A one-particle bond with moving nuclei: masses 12, 12 and 1 and charges 0.9, 0.9 and −1

In the 3D continuum (ħ = 1), three particles with masses 12, 12 and 1 and charges 0.9, 0.9 and −1 have
H = p₁²/24 + p₂²/24 + p₃²/2 + 0.81/r₁₂ − 0.9/r₁₃ − 0.9/r₂₃.
E is the bottom of the spectrum at zero total momentum, with no exchange symmetry imposed.

Final and intermediate bounds are rounded outwards (lower ones down, upper ones up) unless uncertified, with their coefficients and those of P rounded in the safe direction. Gaps come from the printed bounds.

1. Trial states. Any state's mean energy bounds E from above. With R = r₁₂, take ψ² = Rⁿ exp(−r₁₃ − r₂₃ − (b − 1)R). Integrating out particle 3 leaves R the weight (3 + 3R + R²)Rⁿ⁺²e^(−bR), and a factor 1/r₁₃ replaces the bracket by 3 + 3R. Below, the integrals are in units of n!/bⁿ⁺¹. By parts, ψ = e^(−F) has ⟨pᵢ²⟩ = ⟨∇ᵢ²F⟩/2. With ⟨1/r₂₃⟩ = ⟨1/r₁₃⟩, that gives ⟨p₃²⟩ = ⟨1/r₁₃⟩ and ⟨p₁²⟩ = ⟨p₂²⟩ = ⟨2/r₁₃ + 2(b − 1)/R − n/R²⟩/4. The kinetic energy is T = (13/24)⟨1/r₁₃⟩ + (2(b − 1)⟨1/R⟩ − n⟨1/R²⟩)/48, and the net attraction is V = 1.8⟨1/r₁₃⟩ − 0.81⟨1/R⟩. The best dilation gives −V²/(4T). A scan up to n = 24 suggests the last of these:
n = 0, b = 1.14: the norm is 6/1.14² + 18/1.14³ + 24/1.14⁴ ≈ 30.97622, and ⟨1/r₁₃⟩ ≈ (6/1.14² + 18/1.14³)/30.97622 ≈ 0.541263 and ⟨1/R⟩ ≈ (3/1.14 + 6/1.14² + 6/1.14³)/30.97622 ≈ 0.364738.
So T ≤ 0.29532, V ≥ 0.67883 and E ≤ −0.67883²/(4·0.29532) ≤ −0.3900.
n = 1, b = 1.55: the norm is 18/1.55² + 72/1.55³ + 120/1.55⁴ ≈ 47.6169, and ⟨1/r₁₃⟩ ≈ (18/1.55² + 72/1.55³)/47.6169 ≈ 0.56339, ⟨1/R⟩ ≈ (6/1.55 + 18/1.55² + 24/1.55³)/47.6169 ≈ 0.37399 and ⟨1/R²⟩ ≈ (3 + 6/1.55 + 6/1.55²)/47.6169 ≈ 0.19674.
So T ≤ 0.30965, V ≥ 0.71117 and E ≤ −0.71117²/(4·0.30965) ≤ −0.4083.
n = 5, b = 3: the norm is 126/3² + 1008/3³ + 3024/3⁴ ≈ 88.66667, and ⟨1/r₁₃⟩ ≈ (126/3² + 1008/3³)/88.66667 ≈ 0.578947, ⟨1/R⟩ ≈ (18/3 + 126/3² + 336/3³)/88.66667 ≈ 0.365915 and ⟨1/R²⟩ ≈ (3 + 18/3 + 42/3²)/88.66667 ≈ 0.154135.
So T ≤ 0.32804, V ≥ 0.74571 and E ≤ −0.74571²/(4·0.32804) ≤ −0.4237.

2. Fixed nuclei, from below. Dropping p₁² and p₂² can only lower E (Brattsev and Epstein). With r₁ and r₂ for r₁₃ and r₂₃, in units of length 10/9, E is at least 0.81 times the least value of ε + 0.9/R, where ε is the lowest level of h = −∇²/2 − 1/r₁ − 1/r₂ with centres R apart. Put ξ = (r₁ + r₂)/R, η = (r₂ − r₁)/R, x = η² and ψ = (ξ + c)^σ·e^(−pξ)P(x), with σ = 2R/(2p) − 1. Then hψ/ψ + 2p²/R² = (GP/P − f)/(2r₁r₂), where y = 1/(ξ + c),
f = σ[2pc + σ + 1 − 2(p(c² − 1) + cσ)y + (σ − 1)(c² − 1)y²] and GP = (1 − x)(p²P − 2P′ − 4xP″) + 4xP′.
By Barta's inequality, P > 0 and GP ≥ P·max f prove that h is at least −2p²/R². P comes from the power series, and a polynomial is nonnegative on [0, 1] if its coefficients' running sums are.
R = 1.2, p = 0.997: σ = 2.4/1.994 − 1 ≈ 0.20361, and c = 0.92 gives f ≤ 0.6186 − 0.0139y + 0.0250y² ≤ 0.6186 for 0 < y ≤ 1/1.92. P = 1 + 0.187x has GP − 0.6186P = 0.001409 + 0.198192483x − 0.185879683x² ≥ 0. So R²ε ≥ −1.988018.
R = 2.7, p = 1.88: σ = 5.4/3.76 − 1 ≈ 0.43617, and c = 0.9 gives f ≤ 2.103 − 0.030y + 0.047y² ≤ 2.103 for 0 < y ≤ 1/1.9. P = 1 + 0.71x + 0.14x² has GP − 2.103P = 0.0114 + 0.061894x + 0.490972x² − 0.494816x³ ≥ 0. So R²ε ≥ −7.0688.
R = 5.9, p = 3.48: σ = 11.8/6.96 − 1 ≈ 0.69540, and c = 0.9 gives f ≤ 5.535 + 0.050y + 0.041y² ≤ 5.573 for 0 < y ≤ 1/1.9. P = 1 + 3.26x + 2.39x² + 0.8x³ has GP − 5.573P = 0.0174 + 0.081524x − 0.055518x² + 9.886064x³ − 9.68832x⁴ ≥ 0. So R²ε ≥ −24.2208.

3. Between those distances. R²ε is concave, since in units of R the operator R²h is linear in R. So it lies above its chords, and for U = ε + 0.9/R:
R ≤ 0.68: the united atom gives R²ε ≥ −2R², and U ≥ −0.677.
0.68 to 1.2: R²ε ≥ 0.465 − 2.045R, so U ≥ 0.465/R² − 1.145/R ≥ −0.705, with the minimum at R ≈ 0.812.
1.2 to 2.7: R²ε ≥ 2.077 − 3.388R, so U ≥ 2.077/R² − 2.488/R ≥ −0.746, with the minimum at R ≈ 1.67.
2.7 to 5.9: R²ε ≥ 7.403 − 5.36R, so U ≥ 7.403/R² − 4.46/R ≥ −0.672, with the minimum at R ≈ 3.32.
R ≥ 5.9: ε rises with R (Lieb and Simon), so U ≥ −24.2208/5.9² ≥ −0.696.
So E ≥ −0.81·0.746 ≥ −0.6043.

Result: −0.6043 ≤ E ≤ −0.4237. The gap is 42.6% of the trial state's total binding, 0.4237. The continuum starts with the atom of particles 1 and 3, at −(12/13)·0.9²/2 = −243/650. So the system is bound by at least 0.0498, against 0.0161 from n = 0. The exact fixed-nucleus curve, which guided each R and p, would give −0.531 as the lower bound (uncertified).

Second case. Three particles with masses 12, 12 and 1 and charges 1, 1 and −1 have
H = p₁²/24 + p₂²/24 + p₃²/2 + 1/r₁₂ − 1/r₁₃ − 1/r₂₃.

1. Trial states. The kinetic energy is T = (13/24)⟨1/r₁₃⟩ + (2(b − 1)⟨1/R⟩ − n⟨1/R²⟩)/48, and the net attraction is V = 2⟨1/r₁₃⟩ − ⟨1/R⟩. The best dilation gives −V²/(4T). A scan up to n = 24 suggests the last of these:
n = 0, b = 1.07: the norm is 6/1.07² + 18/1.07³ + 24/1.07⁴ ≈ 38.24348, and ⟨1/r₁₃⟩ ≈ (6/1.07² + 18/1.07³)/38.24348 ≈ 0.521239 and ⟨1/R⟩ ≈ (3/1.07 + 6/1.07² + 6/1.07³)/38.24348 ≈ 0.338415.
So T ≤ 0.28333, V ≥ 0.70406 and E ≤ −0.70406²/(4·0.28333) ≤ −0.4373.
n = 2, b = 1.8: the norm is 36/1.8² + 180/1.8³ + 360/1.8⁴ ≈ 76.26886, and ⟨1/r₁₃⟩ ≈ (36/1.8² + 180/1.8³)/76.26886 ≈ 0.550360, ⟨1/R⟩ ≈ (9/1.8 + 36/1.8² + 60/1.8³)/76.26886 ≈ 0.346133 and ⟨1/R²⟩ ≈ (3 + 9/1.8 + 12/1.8²)/76.26886 ≈ 0.153453.
So T ≤ 0.30326, V ≥ 0.75458 and E ≤ −0.75458²/(4·0.30326) ≤ −0.4693.
n = 6, b = 3.2: the norm is 168/3.2² + 1512/3.2³ + 5040/3.2⁴ ≈ 110.614, and ⟨1/r₁₃⟩ ≈ (168/3.2² + 1512/3.2³)/110.614 ≈ 0.56547, ⟨1/R⟩ ≈ (21/3.2 + 168/3.2² + 504/3.2³)/110.614 ≈ 0.34670 and ⟨1/R²⟩ ≈ (3 + 21/3.2 + 56/3.2²)/110.614 ≈ 0.13589.
So T ≤ 0.32110, V ≥ 0.78424 and E ≤ −0.78424²/(4·0.32110) ≤ −0.4788.

2. Fixed nuclei, from below. With r₁ and r₂ for r₁₃ and r₂₃, E is at least the least value of ε + 1/R, where ε is the lowest level of h = −∇²/2 − 1/r₁ − 1/r₂ with centres R apart.
R = 1.4, p = 1.14: σ = 2.8/2.28 − 1 ≈ 0.22807, and c = 0.9 gives f ≤ 0.749 + 0.006y + 0.034y² ≤ 0.762 for 0 < y ≤ 1/1.9. P = 1 + 0.26x has GP − 0.762P = 0.0176 + 0.400176x − 0.337896x² ≥ 0. So R²ε ≥ −2.5992.
R = 3.4, p = 2.25: σ = 6.8/4.5 − 1 ≈ 0.51111, and c = 0.9 gives f ≤ 2.843 − 0.033y + 0.048y² ≤ 2.843 for 0 < y ≤ 1/1.9. P = 1 + 1.1x + 0.33x² has GP − 2.843P = 0.0195 + 0.01895x + 1.763685x² − 1.670625x³ ≥ 0. So R²ε ≥ −10.125.
R = 8.9, p = 4.94: σ = 17.8/9.88 − 1 ≈ 0.80162, and c = 0.92 gives f ≤ 8.731 + 0.035y + 0.025y² ≤ 8.757 for 0 < y ≤ 1/1.92. P = 1 + 7.823x + 12.07x² + 7.981x³ + 2.956x⁴ + 0.714x⁵ has GP − 8.757P = 0.0006 + 0.0977518x − 0.0849008x² − 0.0099374x³ + 0.058218x⁴ + 17.5746308x⁵ − 17.4241704x⁶ ≥ 0. So R²ε ≥ −48.8072.

3. Between those distances. R²ε is concave, since in units of R the operator R²h is linear in R. So it lies above its chords, and for U = ε + 1/R:
R ≤ 0.73: the united atom gives R²ε ≥ −2R², and U ≥ −0.631.
0.73 to 1.4: R²ε ≥ 0.605 − 2.289R, so U ≥ 0.605/R² − 1.289/R ≥ −0.687, with the minimum at R ≈ 0.939.
1.4 to 3.4: R²ε ≥ 2.669 − 3.763R, so U ≥ 2.669/R² − 2.763/R ≥ −0.716, with the minimum at R ≈ 1.93.
3.4 to 8.9: R²ε ≥ 13.790 − 7.034R, so U ≥ 13.790/R² − 6.034/R ≥ −0.661, with the minimum at R ≈ 4.57.
R ≥ 8.9: ε rises with R (Lieb and Simon), so U ≥ −48.8072/8.9² ≥ −0.617.
So E ≥ −0.716.

Result: −0.716 ≤ E ≤ −0.4788. The gap is 49.5% of the trial state's total binding, 0.4788. The continuum starts with the atom of particles 1 and 3, at −(12/13)·1²/2 = −6/13. So the system is bound by at least 0.0172, which the state with n = 0 fails to prove. The exact fixed-nucleus curve would give −0.603 as the lower bound (uncertified).